Second-order bounds on the quadrupole moment Θ_xx of phthalic anhydride

Phthalic anhydride, C₈H₄O₃, has the SMILES O=C1OC(=O)c2ccccc12, whose order numbers its heavy atoms. It is held planar, with these (y, z) in Å and their images under y → −y: O1 (−2.25, 2.37), C2 (−1.15, 1.90), O3 (0, 2.70), C6 (0.70, 0.49), C7 (1.43, −0.69), C8 (0.70, −1.89). Hydrogens lie on the outer bisectors, with C–H = 1.09 Å. Ĥ is the Coulomb Hamiltonian of 8 of its 12 valence π electrons (68 electrons in all are frozen) in 8 orbitals: π₃² π₄² π₅² π₆² of Hartree–Fock (RHF) in 6-31G, and the lowest 4 of the 5 virtual π combinations closest to the STO-3G space. Its rounded integrals define a finite-basis problem, not the continuum one. Energies are in Eh, with totals counted from E(RHF) = −529.652 Eh. The Fock levels are π₃ −0.556 (16% each on C11 and C6), π₄ −0.487 (36% on O3), π₅ −0.394 (25% each on C8 and C9), π₆ −0.390 (31% each on C10 and C7), π₇ 0.085, π₈ 0.147 (28% each on C10 and C7), π₉ 0.250 (22% each on C8 and C9) and π₁₀ 0.279 (23% each on C2 and C4). Percentages are uncertified weights of orbitals on atoms and, below, of vectors in excitations i → a of the RHF determinant (only the largest are listed).

ψ is the lowest of 900 ¹A₁ states (in C₂v), and A is the quadrupole moment Θ_xx, ½Σq(3x² − r²) over all charges q, about the centre of nuclear charge (in ea₀²). Operators are projected on these states. Enclose ⟨A⟩ in ψ with a width quadratic in the error of the trial states φ: Ritz vectors in the Hartree–Fock determinant's Krylov spaces. A sharp floor under the second level may be used. Bounds are rounded outwards. Widths are taken from the printed bounds; other table entries, intermediate steps and diagnostics use unrounded values.

As exceptions, shares of the width and ratios quoted in the text come from the printed numbers. The bound s on the sine of φ's angle to ψ is rounded up.

The one-electron matrix of A has the rounded eigenvalues 0.08, 3.04, 5.39, 5.91, 7.28, 10.19, 11.03, 12.35, and the nuclei and frozen electrons add −49.95. Filling the unrounded ones from either end with 4 pairs gives A₋ = −21.1 ≤ A ≤ A₊ = 31.8. The second ¹A₁ level (56% π₆ → π₇), rounded down, is β = 0.195. A verified Cholesky factorization of Ĥ − β plus a rank-one term proves that only ψ lies below it (this step needs the whole matrix, and is not timed below). Let E and a be the means in φ, r = (Ĥ − E)φ, σ = ‖r‖ and f = (A − a)φ. By Temple and Eckart, the sine of φ's angle to ψ is at most s = σ/√(σ² + (β − E)²).

For x ⊥ φ, subtracting [Ĥ, |x⟩⟨φ| − |φ⟩⟨x|] from A leaves ⟨A⟩ unchanged since ψ is an eigenstate (the hypervirial theorem). In φ, the mean becomes a′ = a − 2⟨r, x⟩ and the spread ρ = ‖f − Kx‖, where K is Ĥ − E projected off φ. Splitting ψ along and across φ then puts ⟨A⟩ between a′ ∓ 2sρ + s²(A∓ − a′ ∓ 2σ‖x‖), and solving Kx ≈ f removes the term linear in s.

Krylov 6 has E = −0.0537 and σ = 0.004710, so s = 0.004710/√(0.004710² + 0.2487²) ≈ 0.0190. It has a = 3.6955, ‖f‖ = 7.091 and ⟨r, f⟩ = −0.00679. On f, K has mean 0.52556 and root mean square 0.53894, so the best multiple is x = (0.52556/0.53894²) f = 1.81 f, with ρ = 7.091×√(1 − (0.52556/0.53894)²) ≈ 1.57. With x minimizing ρ among m vectors f, Kf, …:
m | ms | ρ | ‖x‖ | a′ | 2sρ | lower | upper
0 | – | 7.09 | 0 | 3.6955 | 0.268 | 3.41 | 3.98
1 | 2 | 1.57 | 12.8 | 3.7200 | 0.0595 | 3.65 | 3.79
2 | 6 | 0.555 | 13.9 | 3.7238 | 0.0210 | 3.693 | 3.755
4 | 11 | 0.165 | 14.2 | 3.7248 | 0.00625 | 3.709 | 3.742
8 | 16 | 0.0250 | 14.2 | 3.7252 | 0.000946 | 3.715 | 3.737
16 | 23 | 0.000334 | 14.2 | 3.7252 | 1.27×10⁻⁵ | 3.716 | 3.736

At m = 8 the bounds are 3.7252 − 0.000946 − 0.000358×(24.83 + 0.13) and 3.7252 + 0.000946 + 0.000358×(28.07 + 0.13). The two terms in ρ are then 8.6% of the width, against 94% at m = 0. The last x is 24% π₆ → π₉, 22% π₅ → π₁₀ and 13% π₄ → π₈, and its largest contributions to a′ − a are 0.0078 (π₅ → π₁₀), 0.0066 (π₆ → π₉) and 0.0041 (π₄ → π₁₀).

Diagonalization gives 3.7252, from which these errors are counted. Each row uses the first m within 15% of its best width, and the last column divides its width by 0.198, the distance from RHF's 3.527 to the uncertified true 3.725 (A₋ or A₊ marks a bound no better than that):
φ | dimension | σ | s | error of a | of the last a′ | width at m = 0 | m used | lower | upper | relative width
RHF | 1 | 0.211 | 0.735 | −0.20 | 0.0099 | 52 | 2 | −16 | 25 | 210
Krylov 2 | 2 | 0.0810 | 0.318 | −0.20 | −0.013 | 15 | 4 | 0.7 | 7.0 | 32
Krylov 4 | 4 | 0.0213 | 0.0854 | −0.089 | −0.00092 | 2.9 | 8 | 3.53 | 3.94 | 2.1
Krylov 6 | 6 | 0.00471 | 0.0190 | −0.030 | −2.1×10⁻⁵ | 0.57 | 8 | 3.715 | 3.737 | 0.11
Krylov 8 | 8 | 0.00136 | 0.00547 | −0.0085 | −2.0×10⁻⁶ | 0.17 | 16 | 3.7244 | 3.7261 | 0.0086

From Krylov 2 to Krylov 8, s falls 58-fold, the plain width 88-fold and the corrected one 3700-fold. The RHF value, 3.52734, is first excluded by Krylov 4, and Krylov 8 proves that correlation in this space raises ⟨A⟩ by 0.1970 to 0.1988 ea₀². ⟨A⟩ is positive, as Krylov 2 is the first to prove. Of the uncertified shift, 0.198, changes of occupation (chiefly π₅ −0.055, π₆ −0.057, π₇ +0.046, π₈ +0.052 and π₉ +0.029) supply 0.107. The other 0.091 is off-diagonal, A_pq times the density matrix, with its largest terms from π₄–π₁₀ (2×2.29×0.0100 ≈ 0.046), π₆–π₉ (2×2.88×0.00542 ≈ 0.031) and π₅–π₁₀ (2×2.75×0.00562 ≈ 0.031).